Weighted cluster bounds for the attractive Hubbard model on the plaquette ladder at n = 1/2

Spin-½ electrons move on an infinite one-dimensional lattice with sites A, B, C and D in each cell. Each cell's bonds, with the far end's cell offset in brackets, are of three types:
  α (in plaquettes): A–B, C–D, with t = 1
  β (in plaquettes): A–C, B–D, with t = 1
  γ (between plaquettes): B–A(1), D–C(1), with t = 0.3
Each site has three bonds.

  H = −Σ_bonds t T_ij + Σ_sites U d_i,

with T_ij = Σ_σ (c†_iσ c_jσ + h.c.), n_i = n_i↑ + n_i↓ and d_i = n_i↑ n_i↓. Here U = −6. There are n = 1/2 electrons per site, or 2 per cell, and e is the ground-state energy per site. How well do clusters of 2 to 8 sites, and stars, bound e from below?

Bounds are rounded outwards (lower ones down, upper ones up), and levels are rounded down unless marked “about”; a tiny safety margin can shift even round values. Unless stated otherwise, gaps and percentages come from the printed numbers.

Single bonds. Sharing each site's terms equally among its bonds writes H − μ Σ n_i, with μ = −4.8, as a sum of two-site operators h.
  α, 2 per cell: h = −T_12 − 2(d_1 + d_2) + 1.6(n_1 + n_2). With N = 0 to 4 electrons the lowest levels are 0, 0.6, 2.2 − √5 ≥ −0.0361, 1.8 and 2.4.
  β, 2 per cell: the same h as α.
  γ, 2 per cell: h = −0.3 T_12 − 2(d_1 + d_2) + 1.6(n_1 + n_2). The levels are 0, 1.3, 2.2 − 0.2√34 ≥ 1.0338, 2.5 and 2.4.
A cell has ⟨Σ n_i⟩ = 2, so e ≥ [2 × (−0.0361) + 2 × (−0.0361) + 2 × (0) − 4.8 × 2]/4 = −2.4361.

Stars. Give each site its own terms, with μ = −3.2, and half of each of its bonds. Its neighbours then enter through a single orbital 2, with hopping ½√(Σt²).
  Σt² = 2 × 1² + 0.3², so h = −√0.5225 T_12 − 6 d_1 + 3.2 n_1, with lowest levels 0, 1.6 − 0.15√137 ≥ −0.1558, −0.4374, 1.8 − 0.05√993 ≥ 0.2244 and 0.4 for N = 0 to 4.
So e ≥ [4 × (−0.4374) − 3.2 × 2]/4 = −2.0374.

Upper bounds come from trial states. Uncorrelated sites, filled at random so as to minimize just the on-site terms, have energy −1.5. A BCS state (on-site pair amplitudes up to 0.39) gives e ≤ −1.75169. Matrix-product states of bond dimension 16 and 40 give e ≤ −1.82836 and −1.82843. A gap is the distance from a lower bound to −1.82843, relative to the energy −1.5 + 1.82843 = 0.32843 gained over the uncorrelated sites.

Anderson's clusters. Averaging a ground state over the lattice's symmetries keeps its energy and gives equivalent terms equal means. All sites are equivalent. So if a cluster operator h has the same total coefficient, for each type of term, as one cell of H − μ Σ n_i, then 4e − 2μ = ⟨h⟩, which is at least the lowest level λ of h over all sectors of particle number and Sᶻ. Each bound has its own best μ, and a cluster's means refer to a mixture of the lowest states of h with the right density. Several clusters (I, II, …) may share h, and then their λ add. In equal sharing, each of them counts once for every symmetric copy that it has per cell. The table gives the lower bound on e when each total is shared equally, and when the shares are optimized. Sites are named by position, so B1 is site B of cell 1.
row | sites | shape | bonds | largest sector | equal weights | optimized | gap | seconds
(a) | A0 B0 C0; B0 D0 A1 | path; path | 1α 1β; 1β 1γ | 9 | −2.29637 | −1.97300 | 44% | 0.1
(b) | A0 B0 D0 A1 | star | 1α 1β 1γ | 36 | −2.26007 | −1.90565 | 24% | <0.1
(c) | A0 B0 C0 D0 A1 | 4-ring, one dangling site | 2α 2β 1γ | 100 | −1.92688 | −1.84579 | 5.3% | 0.2
(d) | A0 B0 C0 D0 A1 C1 | two 4-rings | 2α 3β 2γ | 400 | −1.89789 | −1.83362 | 1.6% | 0.4
(e) | A0 B0 C0 D0 A1 B1 C1 | two 4-rings, one dangling site | 3α 3β 2γ | 1225 | −1.88575 | −1.83358 | 1.6% | 3
(f) | A0 B0 C0 D0 A1 B1 C1 D1 | three 4-rings | 4α 4β 2γ | 4900 | −1.83507 | −1.83094 | 0.76% | 4
Optimized, (d) with 6 sites beats every equal-weight row.

Number the sites as listed, from 1. Row (a) has bonds α 12, β 13 in I and β 12, γ 13 in II. Its optimized weights, at μ = −3.95, round to
  h on I = −2 T_12 − 1.62 T_13 − 14.61 d_1 − 3.45 d_2 − 0.81 d_3 + 8.8 n_1 + 2.55 n_2 + 1.07 n_3.
  h on II = −0.38 T_12 − 0.6 T_13 − 3.97 d_1 + 0.17 d_2 − 1.33 d_3 + 2.39 n_1 + 0.08 n_2 + 0.91 n_3.
With 0, 1, 2, … electrons the lowest levels are about 0.000, 0.64, 0.003, 1.08, 1.24, 5.11, 5.97 on I; 0.000, 0.007, 0.007, 0.14, 0.34, 1.28, 1.63 on II. The proved minima give e ≥ [−0.00001 − 0.00001 − 3.95 × 2]/4 ≥ −1.97501. A separate certificate, not shown, has less rounded coefficients, and its own minima over all particle numbers give −1.97300.

Row (c) has bonds α 12 34, β 13 24, γ 25. Its optimized weights, at μ = −3.38, round to
  h = −1.41 T_12 − 0.59 T_34 − 0.59 T_13 − 1.41 T_24 − 0.6 T_25 − 5.14 d_1 − 11.74 d_2 − 2.02 d_3 − 5.14 d_4 + 0.04 d_5 + 2.91 n_1 + 6.56 n_2 + 1.12 n_3 + 2.91 n_4 + 0.02 n_5.
The levels are about 0.00, −0.05, −0.622, −0.624, −0.625, −0.35, −0.31, 0.34, 0.38, 2.86, 3.04. The proved minimum gives e ≥ [−0.62517 − 3.38 × 2]/4 ≥ −1.84630. A separate certificate with less rounded coefficients gives −1.84579.

Row (d) has bonds α 12 34, β 13 24 56, γ 25 46. Its optimized weights, at μ = −3.38, round to
  h = −2(T_12 + T_34)/2 − 0.45 T_13 − 1.54 T_24 − 0.01 T_56 − 0.6(T_25 + T_46)/2 − 5.86(d_1 + d_3)/2 − 18.15(d_2 + d_4)/2 + 0.01(d_5 + d_6)/2 + 3.32(n_1 + n_3)/2 + 10.18(n_2 + n_4)/2 + 0.02(n_5 + n_6)/2.
The levels are about 0.00, −0.03, −0.575, −0.573, −0.575, −0.570, −0.564, −0.30, −0.28, 0.53, 0.56, 2.95, 3.04. The proved minimum gives e ≥ [−0.57522 − 3.38 × 2]/4 ≥ −1.83381. A separate certificate with less rounded coefficients gives −1.83362.

Row (f) has bonds α 12 34 56 78, β 13 24 57 68, γ 25 47. In its certificate, at μ = −3.51, h is the sum over rows of the coefficient times the average of the operators.
operators | equal share | mean at equal shares (uncertified) | optimized coefficient, rounded
T_ij on β bonds, total −2:
  T_13, T_68 | 1/2 | 0.59 | −0.08
  T_24, T_57 | 1/2 | 0.63 | −1.92
d_i, total −24:
  d_1, d_3, d_6, d_8 | 1/2 | 0.19 | −1.81
  d_2, d_4, d_5, d_7 | 1/2 | 0.21 | −22.19
n_i, total 14.04:
  n_1, n_3, n_6, n_8 | 1/2 | 0.48 | 1.33
  n_2, n_4, n_5, n_7 | 1/2 | 0.52 | 12.71
The terms that leave no choice add −2(T_12 + T_34 + T_56 + T_78)/4 − 0.6(T_25 + T_47)/2.
The levels are about 0.00, 0.15, −0.18, −0.03, −0.304, −0.08, −0.22, 0.01, −0.12, 0.37, 0.36, 0.93, 0.91, 2.32, 2.43, 3.96, 4.08. The proved minimum gives e ≥ [−0.30383 − 3.51 × 2]/4 ≥ −1.83096. A separate certificate with less rounded coefficients gives −1.83094. Equal weights let ⟨n_2⟩ exceed ⟨n_1⟩ by 0.04, and the optimum brings both to about 0.50.

Reweighting (f) gains 0.00413, or 62% of its gap at equal weights. By the unrounded bounds of separate runs, reweighting only n_i gives 3% of that gain, only T_ij gives 2% and only d_i gives 2%. Reweighting all but n_i gives 2%, all but T_ij gives 8% and all but d_i gives 3%.

Result: −1.83094 ≤ e ≤ −1.82843, a gap of 0.76%. The lower bound comes from the separate certificate for row (f). The best mean-field energy found, −1.75169, is too high by 0.07674 to 0.07925.